Boundary terms in a cluster bound for the extended Hubbard model on the anisotropic triangular lattice at n = 1/5

Spin-½ electrons move on an infinite two-dimensional lattice. The bond vectors, in the lattice basis, are of two types:
  α (sides): (1,0), (0,1), with t = 1, V = 0.5
  β (one diagonal): (1,1), with t = 0.7, V = 0.35
Each site has six bonds.

  H = Σ_bonds [−t T_ij + V n_i n_j] + Σ_sites U d_i,

with T_ij = Σ_σ (c†_iσ c_jσ + h.c.), n_i = n_i↑ + n_i↓ and d_i = n_i↑ n_i↓. Here U = 12. There are n = 1/5 electrons per site, and e is the ground-state energy per site.

Take the cluster 00 01 02 11 12, with sites numbered 1 to 5 in that order. Sites are named by position, so 10 is the site at (1,0). Which equalities between the means of equivalent operators raise its lower bound on e most, starting from equal weights?

Bounds are rounded outwards (lower ones down, upper ones up), and a tiny safety margin can shift even round values. Gaps and percentages come from the printed numbers.

Averaging a ground state over the lattice's symmetries keeps its energy and gives equivalent terms equal means. So if a cluster operator h has the same total coefficient, for each type of term, as one cell of H − μ Σ n_i, then e − 0.2μ = ⟨h⟩, which is at least the lowest level λ of h over all sectors of particle number and Sᶻ. Each bound has its own best μ, and a cluster's means refer to a mixture of the lowest states of h with the right density. The cluster has the bonds α 12 23 24 35 45, β 14 25. Equal weights give
  h = −0.4(T_12 + T_23 + T_24 + T_35 + T_45) − 0.35(T_14 + T_25) + 2.4(d_1 + d_2 + d_3 + d_4 + d_5) + 0.2(n_1 n_2 + n_2 n_3 + n_2 n_4 + n_3 n_5 + n_4 n_5) + 0.175(n_1 n_4 + n_2 n_5) − μ[0.2(n_1 + n_2 + n_3 + n_4 + n_5)],
and e ≥ −1.1317 at μ ≈ −3.48. The largest sector has 100 states. Some of the means that should agree are (uncertified)
  T_12 0.384, T_23 0.406, T_24 0.525, T_35 0.339, T_45 0.438;
  T_14 0.321, T_25 0.523;
  n_1 0.117, n_2 0.313, n_3 0.132, n_4 0.220, n_5 0.218.

Upper bounds come from trial states. Uncorrelated sites, filled at random so as to minimize just the on-site terms, have energy 0.054. A Hartree–Fock state with no appreciable local spins and about equal densities on all sites gives e ≤ −0.7412. Separate strips holding 5/6 of the bonds, in matrix-product states of bond dimension 50, give e ≤ −0.7238. A gap is the distance from a lower bound to −0.7412, relative to the energy 0.054 + 0.7412 = 0.7952 gained over the uncorrelated sites.

If operators F and G are equivalent in the lattice, a multiple of F − G may be added to h, and the best one forces ⟨F⟩ = ⟨G⟩. For the three types of operator whose means disagree most, among simple ones on up to three orbitals, imposing just the most violated relation gives
  T_25 − T_14, with mean 0.202: e ≥ −1.1175;
  n_2 − n_1, with mean 0.196: e ≥ −1.0970;
  T_24 − T_35, with mean 0.186: e ≥ −1.1202.
Each step below makes such trials and keeps the best, reoptimizing all coefficients. An arrow is a translation, and ~ another symmetry.
step | F | G | their sites | ⟨F⟩, ⟨G⟩ before | both after | lower bound | its rise as a share of the starting gap
1 | n_2 | n_1 | 01 → 00 | 0.313, 0.117 | 0.223 | −1.0970 | 8.9%
2 | n_4 | n_3 | 11 → 02 | 0.237, 0.113 | 0.175 | −1.0845 | 3.2%
3 | n_2 | n_3 | 01 → 02 | 0.220, 0.175 | 0.195 | −1.0809 | 0.9%
4 | n_5 | n_4 | 12 → 11 | 0.221, 0.195 | 0.200 | −1.0801 | 0.2%

Every step only shifts weight between terms that h already had. Rounded to three decimals, the final certificate, at μ = −3.655, adds to h
  0.33(n_2 − n_1) + 0.14(n_4 − n_3) + 0.14(n_2 − n_3) + 0.07(n_5 − n_4).
With 0, 1, 2, … electrons the lowest levels are about 0.00, −0.349, −0.348, 0.38, 1.69, 4.03, 6.91, 10.53, 14.59, 19.26, 24.71. The proved minimum gives e ≥ −0.3491 − 3.655 × 0.2 = −1.0801.

Optimizing the weights of H's terms imposes 18 relations and gives −1.0801. Whole families, with S_i the spin at i, P_ij = c†_i↑ c†_i↓ c_j↓ c_j↑ + h.c., X_ij = Σ_σ (c†_iσ c_jσ + h.c.) n_i,−σ, Y_ij = Σ_σ (c†_iσ c_jσ + h.c.)(n_i,−σ − n_j,−σ)², S_ij = ½ c†_i σ c_j + h.c. (σ being the Pauli matrices) and R_kij = c†_k↑ c†_k↓ (c_i↓ c_j↑ + c_j↓ c_i↑) + h.c., add next to nothing to that. The trials were of S_i·S_j, P_ij, X_ij, Y_ij, n_i d_j, d_i d_j, n_k T_ij, S_k·S_ij, R_kij, d_k T_ij, n_k n_i n_j, n_k S_i·S_j and d_k S_i·S_j, each alone, and of those on two orbitals together.

The gap 0.3389 of the best bound splits among the terms of H by the difference of their uncertified means:
term | coefficient per site | mean in the bound | in the best trial state | part of the gap
d_i | 12 | 0.000 | 0.010 | 0.120
T_ij on α bonds | −2 | 0.400 | 0.335 | 0.130
n_i n_j on α bonds | 1 | 0.000 | 0.026 | 0.026
T_ij on β bonds | −0.7 | 0.400 | 0.323 | 0.054
n_i n_j on β bonds | 0.35 | 0.000 | 0.027 | 0.009

Result: −1.0801 ≤ e ≤ −0.7412, a gap of 43%. The lower bound comes from step 4, as worked above.